Four strictly correlated electrons in a harmonic wire

On a continuous line, ρ is the density of oscillator levels of unit length, occupied by 2 in n = 0, 1 in n = 1 and 1 in n = 2. Pairs at distance d repel with w = 1/d. V is the least mean repulsion of any plan, a joint distribution of the four positions with density ρ.

Bounds on the repulsion are rounded outwards (lower ones down, upper ones up), but the terms of a sum to the nearest. Gaps come from the printed numbers.

Let N(x) be the mean number to the left of x. For falling, convex w, Seidl's plan is optimal (Colombo, De Pascale and Di Marino): draw t uniformly from (0, 1), and put the electrons where N(x) = t, t + 1, t + 2 and t + 3. It keeps the count in every interval as steady as whole numbers allow. Here the electrons' territories meet at x = −0.83, 0.00 and 0.83.

To bound its energy, cut t into K equal slices. Since w is convex, a pair's mean repulsion in a slice is at least w at its mean distance (Jensen), and at most the chord of w there, drawn across all distances that the positions' ranges allow (w at the least, if they are unbounded). For K = 5, with the chords from unrounded positions:
t | ranges of the positions | mean positions | repulsion ≥ | ≤
0 to 0.2 | −∞ to −1.82, −0.83 to −0.63, 0.00 to 0.14, 0.83 to 1.04 | −2.14, −0.73, 0.07, 0.93 | 0.709 + 0.452 + 0.326 + 1.250 + 0.602 + 1.163 ≥ 4.50 | 5.08
0.2 to 0.4 | −1.82 to −1.50, −0.63 to −0.45, 0.14 to 0.29, 1.04 to 1.26 | −1.651, −0.539, 0.216, 1.146 | 0.899 + 0.536 + 0.358 + 1.325 + 0.593 + 1.075 ≥ 4.78 | 4.97
0.4 to 0.6 | −1.50 to −1.26, −0.45 to −0.29, 0.29 to 0.45, 1.26 to 1.50 | −1.377, −0.370, 0.370, 1.377 | 0.993 + 0.572 + 0.363 + 1.351 + 0.572 + 0.993 ≥ 4.84 | 5.02
0.6 to 0.8 | −1.26 to −1.04, −0.29 to −0.14, 0.45 to 0.63, 1.50 to 1.82 | −1.146, −0.216, 0.539, 1.651 | 1.075 + 0.593 + 0.358 + 1.325 + 0.536 + 0.899 ≥ 4.78 | 4.97
0.8 to 1 | −1.04 to −0.83, −0.14 to 0.00, 0.63 to 0.83, 1.82 to ∞ | −0.93, −0.07, 0.73, 2.14 | 1.163 + 0.602 + 0.326 + 1.250 + 0.452 + 0.709 ≥ 4.50 | 5.08

Averaging over the slices, with the last upper bound standing for V in gap/V:
K | V ≥ | V ≤ | gap/V | time
1 | 4.61 | no bound | – | 0.01 s
2 | 4.66 | 6.92 | 48% | 0.02 s
5 | 4.680 | 5.024 | 7.3% | 0.05 s
20 | 4.6943 | 4.7234 | 0.62% | 0.1 s
100 | 4.69554 | 4.69802 | 0.053% | 0.7 s
500 | 4.695665 | 4.695953 | 0.0061% | 4 s

The dual certificate is the Kantorovich potential u, whose slope at x is the leftward force from the other electrons when one is at x. With u(−∞) = 0, uncertified and from unrounded positions:
x | ρ | N(x) | the others | u′ | u
−2.5 | 0.088 | 0.022 | −0.8, 0.0, 0.8 | 0.59 | 1.30
−2 | 0.36 | 0.123 | −0.7, 0.1, 1.0 | 0.94 | 1.67
−1.5 | 0.75 | 0.402 | −0.4, 0.3, 1.3 | 1.35 | 2.25
−1 | 0.93 | 0.833 | −0.1, 0.7, 1.9 | 1.77 | 3.02
−0.5 | 1.2 | 1.343 | −1.6, 0.2, 1.2 | 1.28 | 3.79
0.5 | 1.2 | 2.657 | −1.2, −0.2, 1.6 | −1.28 | 3.79
1 | 0.93 | 3.167 | −1.9, −0.7, 0.1 | −1.77 | 3.02
1.5 | 0.75 | 3.598 | −1.3, −0.3, 0.4 | −1.35 | 2.25
2 | 0.36 | 3.877 | −1.0, −0.1, 0.7 | −0.94 | 1.67
2.5 | 0.088 | 3.978 | −0.8, 0.0, 0.8 | −0.59 | 1.30